Ground-state bootstrap of a Kerr oscillator and one linear mode with one-photon driving

Bosonic modes a and b have, with no cut-off on the number of quanta,
  H = a†²a² − 4a†a − 0.5(a† + a) + 4b†b + 0.5(b† + b) − 2(a†b + b†a).
Bound its lowest eigenvalue E₀ on both sides.

Bounds, including derived ones, are rounded outwards (lower ones down, upper ones up). Widths and growth factors come from the printed numbers, and keep two significant digits.

Means are taken in a ground state, averaged over complex conjugation, so they are real. The equations of motion are
  [a, H] = 2a†a² − 4a − 2b − 0.5
  [b, H] = −2a + 4b + 0.5
Stationarity, ⟨[O, H]⟩ = 0, gives
  O = a: 2⟨a†a²⟩ − 4⟨a⟩ − 2⟨b⟩ − 0.5 = 0
  O = b: −2⟨a⟩ + 4⟨b⟩ + 0.5 = 0
  O = a²: 4⟨a†a³⟩ − 6⟨a²⟩ − 4⟨ab⟩ − ⟨a⟩ = 0
  O = a†b: −2⟨a†b†a²⟩ − 2⟨a†a⟩ + 8⟨b†a⟩ + 2⟨b†b⟩ + 0.5⟨a⟩ + 0.5⟨b⟩ = 0
  O = ab: 2⟨a†a²b⟩ − 2⟨a²⟩ − 2⟨b²⟩ + 0.5⟨a⟩ − 0.5⟨b⟩ = 0
No operator lowers the ground energy, so ⟨O†[H, O]⟩ ≥ 0:
  O = a: −2⟨a†²a²⟩ + 4⟨a†a⟩ + 2⟨b†a⟩ + 0.5⟨a⟩ ≥ 0
  O = a†: 2⟨a†²a²⟩ − 2⟨b†a⟩ − 0.5⟨a⟩ − 4 ≥ 0
  O = b: 2⟨b†a⟩ − 4⟨b†b⟩ − 0.5⟨b⟩ ≥ 0
  O = b†: −2⟨b†a⟩ + 4⟨b†b⟩ + 0.5⟨b⟩ + 4 ≥ 0
  O = a†a: 2⟨b†a⟩ + 0.5⟨a⟩ ≥ 0
  O = a†b: 2⟨a†²b†a²b⟩ + 2⟨a†b†a²⟩ − 4⟨a†b†ab⟩ − 2⟨b†²ab⟩ − 0.5⟨a†ab⟩ − 0.5⟨b†ab⟩ + 2⟨b†a⟩ − 8⟨b†b⟩ − 0.5⟨b⟩ ≥ 0

For a short certificate, H equals −9.35 + v†Gv, where the positive pivots of G's Gaussian elimination show that it is a sum of squares:
  v = (b, a†a, b†, a, a†, 1), G = [3.8973, −0.3114, 0, −1.927, −0.0254, 1.429; −0.3114, 1, 0.3114, 0.2273, −0.2273, −3.012; 0, 0.3114, 0.1027, 0.0254, −0.073, −0.929; −1.927, 0.2273, 0.0254, 0.9657, 0, −0.9363; −0.0254, −0.2273, −0.073, 0, 0.0583, 0.6636; 1.429, −3.012, −0.929, −0.9363, 0.6636, 9.189], pivots ≈ 3.9, 0.98, 0.0033, 0.0062, 8.4×10⁻⁴, 0.033
So E₀ ≥ −9.35.

By themselves, squares O†O with O above weight 2 add nothing, since their leading terms can't cancel. They count in the rows that impose both ⟨O†O⟩ ≥ 0 and ⟨O†[H, O]⟩ ≥ 0. The weights are 1 for a and 2 for b. The table has the least and greatest ⟨H⟩ that the constraints allow, for all O up to a weight, from exactly checked semidefinite duals. The width between them is relative to 1.91, the best upper bound's gain over the best coherent state, whose energy is about −7.109.

constraints | free moments | lower | upper | width | seconds
squares only | 16 | −9.29 | none | — | 0.02
both, weight 2 | 14 | −9.29 | −3.29 | 3.1 | 0.04
both, weight 3 | 33 | −9.0246 | −7.84 | 0.62 | 0.1
both, weight 4 | 60 | −9.0213 | −8.987 | 0.018 | 0.8
both, weight 5 | 102 | −9.01696975 | −9.01696964 | 5.8×10⁻⁸ | 6

A trial state with 30 oscillator states a mode gives E₀ ≤ −9.01696974. With constraints left out at weight 4, each bound's distance from the opposite end of the best interval, [−9.01696975, −9.01696974], grows by the factor in brackets:

restriction | lower | upper
O above weight 2 only annihilates | −9.18 (×38) | −3.77 (×180)
O above weight 2 has at most one creation operator | −9.0226 (×1.3) | −7.98 (×35)
no O above weight 2 mixes modes | −9.070 (×12) | −8.17 (×28)
⟨O†[H, O]⟩ ≥ 0 only to weight 3, stationarity kept | −9.0224 (×1.3) | −8.51 (×17)
⟨O†O⟩ only to weight 3 | −9.0230 (×1.4) | −8.917 (×3.3)

With ⟨H⟩ at most the trial state's energy, the constraints bound other means, beside uncertified values.

mean of | certified at weight 4 | an optimum with squares only
a†a | [2.968, 2.991] | 3.01
b†b | [0.461, 0.476] | 0.62
a†²a² | [6.44, 6.57] | 6.27
a† + a | [2.578, 2.651] | 1.75
a†² + a² | [1.819, 1.870] | 0.26
a†b + b†a | [2.327, 2.370] | 2.70
a†b† + ab | [0.732, 0.754] | 0.047
a†b†ab | [1.065, 1.109] | not fixed

The best coherent state, rounded to a = 1.6 and b = 0.7, gives E₀ ≤ −7.106. On the Fock states |2, 1⟩, |2, 2⟩, |3, 0⟩, |3, 1⟩, |4, 0⟩,
  H = [−2, 0.5√2, −2√3, −0.5√3, 0; 0.5√2, 2, 0, −2√6, 0; −2√3, 0, −6, 0.5, −1; −0.5√3, −2√6, 0.5, −2, −4; 0, 0, −1, −4, −4],
and the vector (0.6, 0.34, 1, 0.82, 0.94) gives E₀ ≤ −8.59. The ratio ⟨a†²a²⟩/⟨a†a⟩² is in [0.719, 0.746], so the number distribution is narrower than Poisson's. The covariance of a†a and b†b is negative, in [−0.359, −0.259].